Order of two Bloch levels at Γ in an orthorhombic lattice with space group Pbca

A particle in the infinite continuum has H = −∇² + V, with

V = 5 C₁ + 4 C₂ + 4 C₃
C₁ = cos x cos y cos z
C₂ = sin 2x sin y
C₃ = sin x sin 2z

The coordinates are the phases bᵢ·r of the cell's reciprocal basis, so ∇² = ∂x² + 1.5∂y² + 2∂z², with energies in units of ħ²b₁²/2m. Reciprocal vectors G = (h, j, l) have integer entries, and |G|² = h² + 1.5j² + 2l².

At Bloch vector k = (0, 0, 0), sector A is even under (x, y, z) → (−x + π, y + π, z) and (−x + π, −y, z + π), and odd under (−x, −y, −z). Sector B is even under (x, −y + π, z + π) and (−x, y + π, −z + π), and odd under (−x + π, y + π, z). Bound their lowest levels, E_A and E_B, and Δ = E_B − E_A.

Bounds are rounded outwards (lower ones down, upper ones up). Percentages, and bounds on Δ for this V, come from the printed numbers.

Term by term V ≥ −(5×1 + 4×1 + 4×1) = −13, and subdividing the cell proves V ≥ v = −7.67.

Sector A has symmetrized waves of kinetic energy 1, 2.5, 4.5, …, of which twelve are needed.

function | kinetic energy t | mean square
f₁ = sin x | 1 | 1/2
f₂ = cos x sin y | 2.5 | 1/4
f₃ = sin x cos 2y | 7 | 1/4
f₄ = sin 2x cos y cos z | 7.5 | 1/8
f₅ = sin 2y cos z | 8 | 1/4
f₆ = sin 2z | 8 | 1/2
f₇ = sin 3x | 9 | 1/2
f₈ = cos 3x sin y | 10.5 | 1/4
f₉ = cos 2x sin 2y cos z | 12 | 1/8
f₁₀ = cos 2x sin 2z | 12 | 1/4
f₁₁ = sin 2x sin y sin 2z | 13.5 | 1/8
f₁₂ = sin 3x cos 2y | 15 | 1/4

C₁f₁ = (1/2) f₄
C₂f₁ = (1/2) f₂ − (1/2) f₈
C₃f₁ = (1/2) f₆ − (1/2) f₁₀
Vf₁ = 2 f₂ + 2.5 f₄ + 2 f₆ − 2 f₈ − 2 f₁₀
C₁f₂ = (1/4) f₅ + (1/4) f₉
C₂f₂ = (1/4) f₁ − (1/4) f₃ + (1/4) f₇ − (1/4) f₁₂
C₃f₂ = (1/2) f₁₁
Vf₂ = f₁ − f₃ + 1.25 f₅ + f₇ + 1.25 f₉ + 2 f₁₁ − f₁₂

So f₁ has energy θ = 1, and squared couplings (after normalization) w₂ = 2²/2 = 2, w₄ = 2.5²/4 = 1.5625, w₆ = 2² = 4, w₈ = 2²/2 = 2 and w₁₀ = 2²/2 = 2. Orthogonal to f₁ and f₂, H ≥ t + v ≥ 4.5 − 7.67 = −3.17. So E = −3.18 is a lower bound if the Schur complement of H − E on f₁ and f₂ is nonnegative. Each other function lowers that by at most the product of its couplings over t + v − E, which leaves 1/2 × [[a, b], [b, c]], with
a = 4.18 − 1.5625/3.01 − 4/3.51 − 2/6.01 − 2/7.51 ≥ 1.922
c = 2.84 − 0.5/2.51 − 0.78125/3.51 − 1/4.51 − 0.390625/7.51 − 1/9.01 − 0.5/10.51 ≥ 1.985
b = 1
As a > 0 and ac ≥ b², E_A ≥ −3.18. From above, f₁ + u f₂ has energy (1 + 2 u + 1.25 u²)/(1 + 0.5 u²), and u = −0.85 gives E_A ≤ 0.15.

Sector B starts at t = 1, 2.5, 3.5, …, of which twelve are needed.

function | t | mean square
g₁ = cos x | 1 | 1/2
g₂ = sin x sin y | 2.5 | 1/4
g₃ = cos y cos z | 3.5 | 1/4
g₄ = cos x cos 2y | 7 | 1/4
g₅ = cos 2x cos y cos z | 7.5 | 1/8
g₆ = cos 3x | 9 | 1/2
g₇ = sin y sin 2z | 9.5 | 1/4
g₈ = sin 3x sin y | 10.5 | 1/4
g₉ = sin 2x sin 2y cos z | 12 | 1/8
g₁₀ = sin 2x sin 2z | 12 | 1/4
g₁₁ = cos 2x sin y sin 2z | 13.5 | 1/8
g₁₂ = cos 3x cos 2y | 15 | 1/4

C₁g₁ = (1/2) g₃ + (1/2) g₅
C₂g₁ = (1/2) g₂ + (1/2) g₈
C₃g₁ = (1/2) g₁₀
Vg₁ = 2 g₂ + 2.5 g₃ + 2.5 g₅ + 2 g₈ + 2 g₁₀
C₁g₂ = (1/4) g₉
C₂g₂ = (1/4) g₁ − (1/4) g₄ − (1/4) g₆ + (1/4) g₁₂
C₃g₂ = (1/2) g₇ − (1/2) g₁₁
Vg₂ = g₁ − g₄ − g₆ + 2 g₇ + 1.25 g₉ − 2 g₁₁ + g₁₂

Here θ = 1, and w₂ = 2²/2 = 2, w₃ = 2.5²/2 = 3.125, w₅ = 2.5²/4 = 1.5625, w₈ = 2²/2 = 2 and w₁₀ = 2²/2 = 2. Keeping g₁ and g₂, with E = −4.84 below 3.5 − 7.67:
a = 5.84 − 3.125/0.67 − 1.5625/4.67 − 2/7.67 − 2/9.17 ≥ 0.362
c = 3.67 − 0.5/4.17 − 1/6.17 − 2/6.67 − 0.390625/9.17 − 1/10.67 − 0.5/12.17 ≥ 2.91
b = 1
As a > 0 and ac ≥ b², E_B ≥ −4.84. From above, g₁ + u g₂ has energy (1 + 2 u + 1.25 u²)/(1 + 0.5 u²), and u = −0.85 gives E_B ≤ 0.15.

So far −4.99 ≤ Δ ≤ 3.33, which leaves the order open. Now let P project on a sector's n functions of least kinetic energy, listed above or not. Ritz's upper bound ignores the rest. Schur's lower bound keeps the couplings to them, but lowers V to −7.67 among them. Aronszajn's lowers W = V + 7.67 ≥ 0 to WP(PWP)⁻¹PW, and also bounds the second level, which Temple's inequality needs.

sector | n | Ritz (upper) | Schur | Aronszajn | Temple | (upper − best lower)/splitting | time
A | 1 | 1.00 | −5.56 | −5.24 | no bound | 2568% | 4 ms
A | 3 | 0.15 | −2.59 | −1.99 | no bound | 881% | 4 ms
A | 7 | −0.48 | −1.58 | −1.37 | −4.58 | 366% | 6 ms
A | 16 | −0.898 | −0.965 | −0.959 | −1.212 | 25% | 7 ms
A | 36 | −0.926 | −0.946 | −0.945 | −1.064 | 7.8% | 10 ms
A | 80 | −0.94028 | −0.94094 | −0.94092 | −0.94812 | 0.26% | 22 ms
A | 176 | −0.9408206 | −0.9408288 | −0.9408287 | −0.9409975 | 0.0033% | 72 ms
A | 331 | −0.94082802 | −0.94082804 | −0.94082807 | −0.94082846 | 8.2×10⁻⁶% | 0.3 s
B | 1 | 1.00 | −5.69 | −5.24 | no bound | 2568% | 5 ms
B | 3 | −0.46 | −3.59 | −3.24 | no bound | 1144% | 5 ms
B | 9 | −0.69 | −1.75 | −1.54 | −5.54 | 350% | 6 ms
B | 20 | −1.150 | −1.199 | −1.195 | −1.462 | 19% | 6 ms
B | 44 | −1.1783 | −1.1852 | −1.1849 | −1.2488 | 2.7% | 10 ms
B | 98 | −1.183694 | −1.183792 | −1.183789 | −1.185510 | 0.039% | 29 ms
B | 216 | −1.18377856 | −1.18377892 | −1.18377893 | −1.18378989 | 0.00015% | 0.1 s

Hence −0.24295090 ≤ Δ ≤ −0.24295052, and B is lower. Among all the levels at this k (uncertified), E_A is band 3 and E_B is band 2.

First-order perturbation theory gives Δ = 0, missing the splitting. Second order gives 1 − 2/1.5 − 1.5625/6.5 − 4/7 − 2/9.5 − 2/11 ≈ −1.5375 for A, which is provably too low, by about 246% of |Δ|. For B it gives 1 − 2/1.5 − 3.125/2.5 − 1.5625/6.5 − 2/9.5 − 2/11 ≈ −2.2161, which is provably too low, by about 425% of |Δ|.

With λV in place of V, the two unrounded second-order sums predict Δ ≈ −0.6786 λ².

λ | predicted | certified Δ
−1 | −0.679 | [−0.243, −0.242]
0.25 | −0.0424 | [−0.0375, −0.0374]
0.5 | −0.170 | [−0.114, −0.113]
1 | −0.679 | [−0.243, −0.242]
2 | −2.71 | [−0.298, −0.297]
4 | −10.9 | [−0.165, −0.164]